Building the Kantorovich potential of four electrons on 9 sites of a triangular lattice

A finite lattice model has four electrons, at most one per site. Along two unit vectors at 60°, the sites are A (0,0), B (1,0), C (3,0), D (0,1), E (1,1), F (3,1), G (4,1), H (2,2), J (3,2):

  A B   C
   D E   F G
        H J

The softened Coulomb pair energy 300/√(r² + 4) is rounded to w = 134, 113, 106, 90, 83, 75, 73, 67, 63, 60 at squared distances r² = 1, 3, 4, 7, 9, 12, 13, 16, 19, 21. The mean occupations are ρ = A 0.2, B 0.4, C 0.9, D 0.3, E 0.4, F 0.6, G 0.4, H 0.4, J 0.4. A plan is a mixture of configurations (lists of occupied sites) with these means, and V is the least mean repulsion of any plan. No quantum state with these occupations has less.

The pair energies are
    B   C   D   E   F   G   H   J
A 134  83 134 113  73  60  75  63
B     106 134 134  90  73  90  75
C          90 113 134 113 113 106
D             134  83  67  90  73
E                 106  83 113  90
F                     134 134 134
G                         113 134
H                             134

Given any potential u on the sites, call a configuration's repulsion minus its sum of u its net energy. If c is the lowest of the 126 net energies, averaging gives V ≥ c + Σ u_i ρ_i. Start from the Hartree potential Σ_{j≠i} w_ij ρ_j, rounded: u = A 337, B 365, C 344, D 357, E 396, F 399, G 375, H 404, J 384. The lowest is AEGH, with c = 557 − 337 − 396 − 375 − 404 = −955, so V ≥ −955 + 1493.1 = 538.1.

If every lowest configuration has at most k electrons in a set S, but ρ(S) > k, raising u on S by δ gains δ(ρ(S) − k), until a fuller configuration ties. Each step scans many sets for an S with a large gain. It lists the configurations that are lowest, then one that ties with them soonest and its present net energy. A site written twice counts double, and is raised by 2δ.
1. S = C has ρ = 0.9 but gets none from AEGH. ACGH has 1 there, at 557 − 337 − 344 − 375 − 404 = −903, so δ = 52. Now u = (337, 365, 396, 357, 396, 399, 375, 404, 384), c = −955, V ≥ 584.9.
2. S = BCF has ρ = 1.9 but gets at most 1 from ACGH, AEGH. BCGH has 2 there, at 608 − 365 − 396 − 375 − 404 = −932, so δ = 23. Now u = (337, 388, 419, 357, 396, 422, 375, 404, 384), c = −978, V ≥ 605.6.
3. S = DEF has ρ = 1.3 but gets none from ACGH, BCGH. ACFH has 1 there, at 612 − 337 − 419 − 422 − 404 = −970, so δ = 8. Now u = (337, 388, 419, 365, 404, 430, 375, 404, 384), c = −978, V ≥ 616.
4. S = CEFGHJ has ρ = 3.1 but gets at most 3 from ACFH, ACGH, BCGH, BDFJ, CDFJ. CEFJ has 4 there, at 683 − 419 − 404 − 430 − 384 = −954, so δ = 24. Now u = (337, 388, 443, 365, 428, 454, 399, 428, 408), c = −1050, V ≥ 618.4.
5. S = ABCDE has ρ = 2.2 but gets 2 from ACFH, ACGH, BCGH, CDFJ, CEFJ, CEGH. ACEJ has 3 there, at 568 − 337 − 443 − 428 − 408 = −1048, so δ = 2. Now u = (339, 390, 445, 367, 430, 454, 399, 428, 408), c = −1054, V ≥ 618.8.
6. S = ABCDEFG has ρ = 3.2 but gets 3 from ACEJ, ACFH, ACGH, BCGH, CDFJ, CEFJ, CEGH. AEFG has 4 there, at 569 − 339 − 430 − 454 − 399 = −1053, so δ = 1. Now u = (340, 391, 446, 368, 431, 455, 400, 428, 408), c = −1057, V ≥ 619.
7. S = ABBCCDDEEFH has ρ = 5.2 but gets at most 5 from ACEJ, ACFH, ACGH, AEFG, BCGH, BEFG, CDFJ, CEFJ, CEGH. BCFH has 6 there, at 667 − 391 − 446 − 455 − 428 = −1053, so δ = 4. Now u = (344, 399, 454, 376, 439, 459, 400, 432, 408), c = −1077, V ≥ 619.8.
8. S = ABCCDEFG has ρ = 4.1 but gets 4 from ACEJ, ACFH, BCFH, BCGH, BEFG, CDFH, CDFJ, CEFJ, CEGH. ACEF has 5 there, at 622 − 344 − 454 − 439 − 459 = −1074, so δ = 3. Now u = (347, 402, 460, 379, 442, 462, 403, 432, 408), c = −1089, V ≥ 620.1.

The lowest configurations can now be mixed into ρ, and such a plan attains the bound:
probability | configuration | repulsion | sum of u
0.3 | BCGH | 106 + 73 + 90 + 113 + 113 + 113 = 608 | 1697
0.2 | CDFJ | 90 + 134 + 106 + 83 + 73 + 134 = 620 | 1709
0.1 | ACEF | 83 + 113 + 73 + 113 + 134 + 106 = 622 | 1711
0.1 | ACEJ | 83 + 113 + 63 + 113 + 106 + 90 = 568 | 1657
0.1 | BEFG | 134 + 90 + 73 + 106 + 83 + 134 = 620 | 1709
0.1 | CDFH | 90 + 134 + 113 + 83 + 90 + 134 = 644 | 1733
0.1 | CEFJ | 113 + 134 + 106 + 106 + 90 + 134 = 683 | 1772
Hence V = 0.3·608 + 0.2·620 + 0.1·622 + 0.1·568 + 0.1·620 + 0.1·644 + 0.1·683 = 620.1, which is 126.72 below the mean field, Σ_{i<j} w_ij ρ_i ρ_j = 746.82. Relative to that 126.72, the gap was 65% initially, 11% after step 2, 1.3% after step 4, 0.87% after step 6 and 0.24% after step 7.

Since c doesn't depend on ρ, the same u is a tangent bound for every other density:
charge moved | tangent bound | exact | an optimal plan
0.2 from C to D | 620.1 − 0.2·81 = 603.9 | 606.7 | 0.2 ACEJ + 0.2 BEFG + 0.2 CDFH + 0.1 BCGH + 0.1 BDFJ + 0.1 CDFJ + 0.1 CDGH
0.2 from E to J | 620.1 − 0.2·34 = 613.3 | 614.6 | 0.3 BCGH + 0.3 CDFJ + 0.1 ACFJ + 0.1 ACGH + 0.1 BEFJ + 0.1 CEFJ
0.3 from B to E | 620.1 + 0.3·40 = 632.1 | 632.1 | 0.3 CEGH + 0.2 CDFJ + 0.1 ACEF + 0.1 ACEJ + 0.1 BEFG + 0.1 CDFH + 0.1 CEFJ
0.4 from E to H | 620.1 − 0.4·10 = 616.1 | 627.9 | 0.2 ACFH + 0.2 BCGH + 0.2 CDFJ + 0.1 BCHJ + 0.1 BFGH + 0.1 CDGH + 0.1 CFHJ